Quenched free energy of a disordered three-leg Ising ladder

Ising spins ± sit on an infinite three-leg ladder. A step adds a row of three, with weight x for each equal pair along a leg, u if its first two spins are equal and v if its last two are. Steps are independently of type A with u = 2 or B with u = 4, with probabilities 3/4 and 1/4, and x = 2 and v = 1 throughout. Bound γ = lim ⟨ln Z⟩/N = −βf per step.

Bounds are rounded outwards (lower ones down, upper ones up), as are the least and greatest ratios below. Gaps come from the printed numbers.

The state is the last row up to reversal of all spins, +++, ++−, +−− or +−+. From the old state (row) to the new (column), the transfer matrices are A = [18 12 6 6; 12 18 6 6; 12 12 9 6; 12 12 6 9] and B = [36 24 6 6; 24 36 6 6; 24 24 9 6; 24 24 6 9].

By Jensen, averaging Z itself bounds γ from above: (3/4)A + (1/4)B = [45 30 12 12; 30 45 12 12; 30 30 18 12; 30 30 12 18]/2 has the characteristic polynomial 4λ⁴ − 252λ³ + 3105λ² − 13230λ + 18225 and top eigenvalue (105 + 3√865)/4 ≈ 48.3082, so γ ≤ 3.8777. Multiplying each type's matrix by some c > 0 only adds ⟨ln c⟩ to γ, but can improve this annealed bound (Morita). Annealing shifts the types' frequencies to 0.637 and 0.363, and c = (5, 3) counters that. It gives [189 126 54 54; 126 189 54 54; 126 126 81 54; 126 126 54 81]/2, with eigenvalue (225 + 18√109)/2 ≈ 206.4628, and subtracting (3/4) ln 5 + (1/4) ln 3 leaves γ ≤ 3.8484. Such weights on runs of 2, 3 and 4 steps give 3.8483296, 3.8483296 and 3.8483296. From below, ln Z is convex in the entries' logarithms, so each entry may be replaced by its geometric mean: [21.4057 14.2705 6 6; 14.2705 21.4057 6 6; 14.2705 14.2705 9 6; 14.2705 14.2705 6 9] has eigenvalue 46.5364, and γ ≥ 3.8402.

End the product of matrices with the column e = (1, 1, 1, 1), which doesn't change γ. A step M after the k steps W multiplies Z by a weighted mean of the ratios of WMe's components to We's, whatever came earlier. So the mean logarithms of the least and greatest ratio bound γ.
k = 0: Ae = (42, 42, 39, 39): 39 to 42; Be = (72, 72, 63, 63): 63 to 72. So (3/4) ln 39 + (1/4) ln 63 ≤ γ ≤ (3/4) ln 42 + (1/4) ln 72, or 3.783 ≤ γ ≤ 3.873.
k = 1: AAe = (1728, 1728, 1593, 1593): 531/13 to 288/7; ABe = (2916, 2916, 2673, 2673): 891/13 to 486/7; BAe = (2988, 2988, 2601, 2601): 289/7 to 83/2; BBe = (5076, 5076, 4401, 4401): 489/7 to 141/2. So (9/16) ln(531/13) + (3/16) ln(891/13) + (3/16) ln(289/7) + (1/16) ln(489/7) ≤ γ ≤ (9/16) ln(288/7) + (3/16) ln(486/7) + (3/16) ln(83/2) + (1/16) ln(141/2), or 3.8424 ≤ γ ≤ 3.8505.
k = 2: AAAe = (70956, 70956, 65367, 65367): 2421/59 to 657/16; AABe = (119556, 119556, 110079, 110079): 4077/59 to 1107/16; ABAe = (120852, 120852, 110727, 110727): 1367/33 to 373/9; ABBe = (205092, 205092, 187839, 187839): 773/11 to 211/3; BAAe = (122796, 122796, 106839, 106839): 41.076 to 3411/83; BABe = (207036, 207036, 180063, 180063): 69.228 to 5751/83; BBAe = (210492, 210492, 182439, 182439): 41.453 to 1949/47; BBBe = (357372, 357372, 309663, 309663): 70.361 to 3309/47. The unrounded ratios give 3.84780 ≤ γ ≤ 3.84852.

Gaps are relative to the plain annealed bound's excess over the last row's midpoint, 0.0294.
k | sequences | γ ≥ | γ ≤ | gap | time
2 | 8 | 3.84780 | 3.84852 | 2.4% | <0.01 s
3 | 16 | 3.848282 | 3.848347 | 0.22% | <0.01 s
4 | 32 | 3.8483253 | 3.8483311 | 0.020% | <0.01 s
5 | 64 | 3.84832916 | 3.84832967 | 0.0017% | <0.01 s

The periodic chain AABA grows at 3.8479 per step, below γ. Long pure stretches, with eigenvalues (45 + 9√17)/2 and (75 + 3√481)/2, give 3.8497, above γ.